The 5gσ level of LiH³⁺ at R = 8 bohr

An electron in ℝ³ has H = −½Δ − 3/r_A − 1/r_B in atomic units, with A and B fixed 8 apart. In ξ = (r_A+r_B)/8 and η = (r_B−r_A)/8, 5gσ has axial angular momentum m = 0, no node in ξ and 4 nodes in η. We enclose the 5gσ eigenvalue E.

Bounds are rounded outwards (lower ones down, upper ones up). Gaps and percentages come from the printed numbers, unless stated otherwise.

At R = 0 the level is the 5g state of charge 4, at −8/25. 1sσ, 2pσ, 3dσ, 4fσ and 5gσ never cross, so at large R they end at −9/2 (n = 1 on A), −9/8 (n = 2 on A), −1/2 (n = 1 on B), −1/2 (n = 3 on A) and −9/32 (n = 4 on A), 5gσ with parabolic numbers n₁ = 0, n₂ = 3.

With E = −(1/32)p², 2r_Ar_B(H−E) splits into
X = −∂(ξ²−1)∂ + p²(ξ²−1) − 32ξ on ξ > 1 and Y = −∂(1−η²)∂ + p²(1−η²) − 16η on |η| < 1.
Let α be X's lowest eigenvalue, and β Y's fifth. Both grow with p, and they cancel at the p of 5gσ. So any p and λ with α ≥ λ ≥ −β prove E ≥ −(1/32)p², and the reverse inequalities prove the reverse.

For a lower bound take p = 3.78 and λ = −28.7, and put ν = 32/2p = 800/189 and x = 7.56(ξ−1). Expand in Laguerre functions, f = e^(−x/2) Σ cₖLₖ(x). X is the diagonal 15.12(k+1/2) − ν(ν−1) − 32, plus D†D with D = x d/dx + x/2 − 611/189. D†D is a sum of squares that link neighbouring k. Dropping the squares that reach k ≥ 3 can only lower X + 28.7. It leaves a diagonal tail ≥ 35.9 and this form, exact in the proof and rounded here:
−9.424c₀² + 5.696c₁² + 20.82c₂² + (3.233c₀ + c₁)² + (2.233c₁ + 2c₂)².
Gaussian elimination, here and below on the exact form, gives the pivots 1.03 (c₀), 1.51 (c₁), 11.6 (c₂). Each negative one counts an eigenvalue under λ, and with no negative pivot, α ≥ −28.7.

On series Σ (2l+1)uₗPₗ(η) of Legendre polynomials, Y − 28.7 has the form Σ [(2l+1)(l²+l−44.7)uₗ² + 16(l+1)(uₗ−uₗ₊₁)² + 14.2884(l+1)(l+2)(uₗ−uₗ₊₂)²/(2l+3)]. Dropping the squares that reach l ≥ 10 leaves a tail ≥ 65.3 and this symmetric 10×10 band matrix:
l | diagonal | to l+1 | to l+2 | pivot
0 | −19.17 | −16 | −9.526 | −19.2
1 | −62.95 | −32 | −17.15 | −49.6
2 | −79.48 | −48 | −24.49 | −63.1
3 | −68.00 | −64 | −31.75 | −37.1
4 | −14.84 | −80 | −38.97 | 58.3
5 | 92.21 | −96 | −46.16 | 94.1
6 | 265.2 | −112 | −53.34 | 81.7
7 | 516.2 | −128 | −60.52 | 133
8 | 789.4 | −144 | – | 321
9 | 1065 | – | – | 837
With 4 negative pivots, β ≥ 28.7 and E ≥ −(1/32)(3.78)² ≥ −0.4466.

For an upper bound keep every square, but set the coefficients with k ≥ 3 or l ≥ 10 to zero, which can only raise α and β. At p = 3.75, λ = −28.7 and ν = 64/15, X + 28.7 gives
−9.738c₀² + 5.262c₁² + 20.26c₂² + (3.267c₀ + c₁)² + (2.267c₁ + 2c₂)² + (1.267c₂)²,
which is about −6.9 at (c₀, c₁, c₂) = (12, −4, 1), so α < −28.7. Y − 28.7 gives Σ [(2l+1)(l²+l−44.7)uₗ² + 16(l+1)(uₗ−uₗ₊₁)² + 14.0625(l+1)(l+2)(uₗ−uₗ₊₂)²/(2l+3)]:
l | diagonal | to l+1 | to l+2 | pivot
0 | −19.33 | −16 | −9.375 | −19.3
1 | −63.23 | −32 | −16.88 | −50.0
2 | −80.02 | −48 | −24.11 | −63.7
3 | −68.78 | −64 | −31.25 | −38.2
4 | −15.84 | −80 | −38.35 | 56.0
5 | 90.98 | −96 | −45.43 | 88.0
6 | 263.8 | −112 | −52.5 | 64.5
7 | 514.5 | −128 | −59.56 | 12.7
8 | 855.2 | −144 | – | −4990
9 | 1298 | – | – | 1421
With 5 negative pivots, β < 28.7 and E < −0.4394.

Keeping N Laguerre and L Legendre terms, and tuning p, gives these bounds on E. The spreads are the distances between the two bounds on α, and on β, at the true p.
N | L | α spread | β spread | lower | upper | gap/(−E) | time
0 | 0 | – | – | −6.20 | none | – | 10 ms
2 | 6 | 0.6 | 4 | −0.638 | −0.398 | 54% | 20 ms
3 | 8 | 0.004 | 0.6 | −0.460 | −0.441 | 4.3% | 10 ms
3 | 10 | 0.004 | 0.009 | −0.44349 | −0.44312 | 0.083% | 10 ms
4 | 12 | 1×10⁻⁶ | 3×10⁻⁵ | −0.44316667 | −0.44316570 | 0.00022% | 10 ms
4 | 14 | 1×10⁻⁶ | 5×10⁻⁸ | −0.443165784 | −0.443165750 | 7.7×10⁻⁶% | 10 ms
The first row, with no squares, solves 2p + 16/p − 256/p² = 28. With long cuts but one whole group of squares omitted, the bound is −1.12 without p²(1−η²) (153% too low), −1.02 without 16(1−η) (130% too low) and −0.635 without D†D (43% too low).

Uncertified, the eigenfunctions of X and Y for 5gσ have ⟨ξ⟩ = 1.237, ⟨ξ²⟩ = 1.580, ⟨η⟩ = −0.168 and ⟨η²⟩ = 0.468. So ⟨1/r_A⟩ = (1/4)(1.237 − 0.168)/(1.580 − 0.468) = 0.240, ⟨1/r_B⟩ = (1/4)(1.237 + 0.168)/(1.580 − 0.468) = 0.316. Their unrounded values give ⟨−½Δ⟩ = 0.594 and, by the virial theorem, dE/dR = −0.019.

Stretching LiH³⁺ in 5gσ, cuts that reach a gap of 0.01% before rounding give:
R | p | N | L | E
4 | 1.7 | 5 | 9 | [−0.34199, −0.34197]
8 | 3.8 | 4 | 11 | [−0.44319, −0.44316]
12 | 5.6 | 3 | 13 | [−0.44221, −0.44218]
20 | 8.4 | 3 | 16 | [−0.35446, −0.35444]
30 | 12 | 3 | 19 | [−0.32301, −0.32298]
60 | 23 | 3 | 26 | [−0.29978, −0.29976]
At R = 8 the level is below both its limits, so neither −8/25 nor −9/32 bounds it from below.